The best shape of cluster for the extended Hubbard model on a two-dimensional net with triangles, 9-rings and five sites per cell at n = 1

Spin-½ electrons move on an infinite two-dimensional lattice with sites A, B, C, D and E in each cell. Each cell's bonds, with the far end's cell offset in brackets, are of three types:
  α: A–B, A–C, A–E
  β: B–C, B–E, C–E
  γ: B–D, E–D(1,0), D–C(1,1)
Coordination numbers are 3 for A and D, and 4 for B, C and E.

  H = Σ_bonds [−t T_ij + V q_i q_j] + Σ_sites (U/2) q_i²,

with T_ij = Σ_σ (c†_iσ c_jσ + h.c.) and q_i = n_i − 1. Here t = 1, V = 1 and U = 2. There is n = 1 electron per site, and e is the ground-state energy per site.

Which of these clusters of seven sites gives the highest lower bound on e? Sites are named by position, so B10 is site B of cell (1,0).
  (a) A00 E00 B10 D10 B21 C21 D21
  (b) A00 B00 D00 E00 C11 E11 D21
  (c) A00 B00 D00 E00 B10 D10 C21
  (d) A00 E00 B10 C10 D10 E10 C21
  (e) A00 B00 D00 E00 A11 C11 E11
  (f) A00 B00 C00 D00 E00 A11 C11
  (g) A00 B00 C00 E00 B10 D10 C21
  (h) A00 B00 C00 D00 E00 D10 C11
  (i) D00 A11 B11 C11 D11 E11 D21

Bounds are rounded outwards (lower ones down, upper ones up), and a tiny safety margin can shift even round values. Gaps come from the printed numbers.

Averaging a ground state over the lattice's symmetries keeps its energy and gives equivalent terms equal means. The equivalent sites are B ~ C ~ E. So if a cluster operator h has the same total coefficient, for each type of term, as one cell of H − μ Σ q_i, then 5e = ⟨h⟩, which is at least the lowest level λ of h over all sectors of particle number and Sᶻ. Each bound has its own best μ, and a cluster's means refer to a mixture of the lowest states of h with the right density. A cell has three α bonds, three β bonds and three γ bonds, so with the sites numbered as listed, equal weights are:
cluster | bonds | shape | weight of a bond (α, β, γ) | of a site (A, B, D)
(a) | α 12, β 56, γ 24 34 46 57 | tree | 3, 3, 3/4 | 1, 3/4, 1/2
(b) | α 12 14, β 24 56, γ 23 35 67 | triangle, four dangling sites | 3/2, 3/2, 1 | 1, 3/4, 1/2
(c) | α 12 14, β 24, γ 23 46 56 67 | triangle, four dangling sites | 3/2, 3, 3/4 | 1, 3/4, 1/2
(d) | α 12, β 34 36 46, γ 25 35 57 | triangle, four dangling sites | 3, 1, 1 | 1, 3/5, 1
(e) | α 12 14 56 57, β 24 67, γ 23 36 | two triangles | 3/4, 3/2, 3/2 | 1/2, 3/4, 1
(f) | α 12 13 15 67, β 23 25 35, γ 24 47 | four triangles, three dangling sites | 3/4, 1, 3/2 | 1/2, 3/4, 1
(g) | α 12 13 14, β 23 24 34, γ 46 56 67 | four triangles, three dangling sites | 1, 1, 1 | 1, 3/5, 1
(h) | α 12 13 15, β 23 25 35, γ 24 47 56 | four triangles, three dangling sites | 1, 1, 1 | 1, 3/4, 1/2
(i) | α 23 24 26, β 34 36 46, γ 14 35 67 | four triangles, three dangling sites | 1, 1, 1 | 1, 1, 1/3

Upper bounds come from trial states. Uncorrelated sites, filled at random so as to minimize just the on-site terms, have energy 0. A Hartree–Fock state (local spins up to 0.35, a net spin of 0.10 per site) gives e ≤ −1.1829. Separate strips holding 17/18 of the bonds, in matrix-product states of bond dimension 50, give e ≤ −1.1405. A gap is the distance from a lower bound to −1.1829, relative to the energy 1.1829 gained over the uncorrelated sites.

Each bound is at its best μ. N lists the particle numbers in one optimal mixture, with uncertified probabilities.
cluster | equal weights | optimized weights | gap | N | seconds
(a) | −3.0210 | −2.7755 | 135% | 6 (0.275), 7 (0.450), 8 (0.275) | 2
(b) | −2.0241 | −1.8727 | 58% | 7 (0.83), 8 (0.17) | 2
(c) | −1.9901 | −1.8030 | 52% | 5 (0.171), 7 (0.280), 8 (0.545), others (0.004) | 2
(d) | −2.4442 | −2.2437 | 90% | 6 (0.41), 7 (0.54), 8 (0.05) | 2
(e) | −1.9243 | −1.8451 | 56% | 6 (0.15), 7 (0.82), 8 (0.03) | 1
(f) | −1.6298 | −1.4296 | 21% | 6 (0.04), 7 (0.84), 8 (0.12) | 2
(g) | −1.3773 | −1.2998 | 9.9% | 6 (0.34), 7 (0.62), 8 (0.04) | 2
(h) | −1.5525 | −1.4175 | 20% | 6 (0.13), 7 (0.66), 8 (0.21) | 3
(i) | −1.5806 | −1.5806 | 34% | 7 (0.40), 8 (0.60) | 0.8

Cluster (g) is best either way. Reweighting helps (a) most, by 0.2455.

The weights of (a), at μ = 0, round to
  h = −3 T_12 − 3 T_56 − 1.4 T_24 − 0.07 T_34 − 0.95 T_46 − 0.58 T_57 + q_1² + q_2² + 0.01 q_3² + 0.96 q_5² + 1.03 q_6² + 0.9 q_4² + 0.1 q_7² + 3 q_1 q_2 + 3 q_5 q_6 + 1.32 q_2 q_4 + 0.19 q_3 q_4 + 0.95 q_4 q_6 + 0.54 q_5 q_7.
With 0, 1, 2, … electrons the lowest levels are about 14.00, 5.89, −1.88, −7.66, −12.92, −13.69, −13.878, −13.877, −13.878, −13.69, −12.92, −7.66, −1.88, 5.89, 14.00. The proved minimum gives e ≥ −13.8776/5 ≥ −2.7756. A separate certificate, not shown, has less rounded coefficients, and its own minimum over all particle numbers gives −2.7755.

The weights of (h), at μ = 0.65, round to
  h = −1.2 T_12 − 0.84 T_13 − 0.96 T_15 − 0.99 T_23 − 1.2 T_25 − 0.81 T_35 − 1.61 T_24 − 1.2 T_47 − 0.19 T_56 + q_1² + 2.04 q_2² + 0.21 q_3² + 0.75 q_5² + 0.89 q_4² + 0.11 q_6² + 1.56 q_1 q_2 + 0.54 q_1 q_3 + 0.9 q_1 q_5 + q_2 q_3 + 1.39 q_2 q_5 + 0.61 q_3 q_5 + 2.16 q_2 q_4 + 0.33 q_4 q_7 + 0.51 q_5 q_6 − 0.65 q_1 − 0.72 q_2 − 0.51 q_3 − 0.37 q_5 − 0.35 q_7 − 0.8 q_4 + 0.15 q_6.
The levels are about 17.25, 7.04, −0.47, −3.55, −6.16, −6.94, −7.082, −7.089, −7.092, −6.97, −6.45, −5.12, −2.91, 2.30, 10.75. The proved minimum gives e ≥ −7.0921/5 ≥ −1.4185. A separate certificate with less rounded coefficients gives −1.4175.

For (g), at μ = 0.72, h is the sum over rows of the coefficient times the average of the operators.
operators | equal share | mean at equal shares (uncertified) | optimized coefficient, rounded
T_ij on α bonds, total −3:
  T_12, T_13 | 2/3 | 0.49 | −1.88
  T_14 | 1/3 | 0.47 | −1.12
T_ij on β bonds, total −3:
  T_23 | 1/3 | 1.30 | −0.86
  T_24, T_34 | 2/3 | 1.00 | −2.14
T_ij on γ bonds, total −3:
  T_46 | 1/3 | 0.90 | −1.25
  T_56, T_67 | 2/3 | 1.20 | −1.75
q_i² on B, C and E, total 3:
  q_2², q_3² | 2/5 | 0.55 | 0.73
  q_4² | 1/5 | 0.56 | 2
  q_5², q_7² | 2/5 | 0.43 | 0.27
q_i q_j on α bonds, total 3:
  q_1 q_2, q_1 q_3 | 2/3 | −0.15 | 1.38
  q_1 q_4 | 1/3 | −0.12 | 1.62
q_i q_j on β bonds, total 3:
  q_2 q_3 | 1/3 | −0.08 | 0.73
  q_2 q_4, q_3 q_4 | 2/3 | −0.02 | 2.27
q_i q_j on γ bonds, total 3:
  q_4 q_6 | 1/3 | −0.17 | 1.85
  q_5 q_6, q_6 q_7 | 2/3 | −0.19 | 1.15
q_i on B, C and E, total −2.16:
  q_2, q_3 | 2/5 | −0.35 | −1.06
  q_4 | 1/5 | −0.32 | −0.86
  q_5, q_7 | 2/5 | 0.27 | −0.24
The terms that leave no choice add q_1² + q_6² − 0.72 q_1 − 0.72 q_6.
The levels are about 17.60, 7.80, 0.60, −2.83, −5.65, −6.454, −6.499, −6.501, −6.501, −5.97, −5.11, −3.87, −2.04, 2.64, 10.40. The proved minimum gives e ≥ −6.5015/5 = −1.3003. A separate certificate with less rounded coefficients gives −1.2998. Equal weights let ⟨q_5⟩ exceed ⟨q_2⟩ by 0.62, and the optimum brings both to about −0.15.

The gap 0.1169 of (g) splits among the terms of H by the difference of their uncertified means:
term | coefficient per site | mean in the bound | in the best trial state | part of the gap
T_ij on α bonds | −0.6 | 0.506 | 0.510 | −0.002
T_ij on β bonds | −0.6 | 0.872 | 0.906 | −0.020
T_ij on γ bonds | −0.6 | 1.060 | 0.986 | 0.044
q_i² on A | 0.2 | 0.245 | 0.299 | 0.011
q_i² on B, C and E | 0.6 | 0.460 | 0.514 | 0.032
q_i² on D | 0.2 | 0.524 | 0.556 | 0.006
q_i q_j on α bonds | 0.6 | −0.093 | −0.116 | −0.014
q_i q_j on β bonds | 0.6 | −0.109 | −0.061 | 0.029
q_i q_j on γ bonds | 0.6 | −0.243 | −0.191 | 0.031

Two shapes can share H, each adding its own λ. Pairing (g) with (a), (b), (c), (d), (e), (f), (h) or (i) gains nothing at this precision.

Result: −1.2998 ≤ e ≤ −1.1829, a gap of 9.9%. The lower bound comes from the separate certificate for cluster (g).

With U and V tripled, the optimized bounds become (a) −3.3957, (b) −1.9334, (c) −1.8354, (d) −2.3586, (e) −1.9040, (f) −1.2179, (g) −1.0749, (h) −1.1669 and (i) −1.3662, so the lead is unchanged.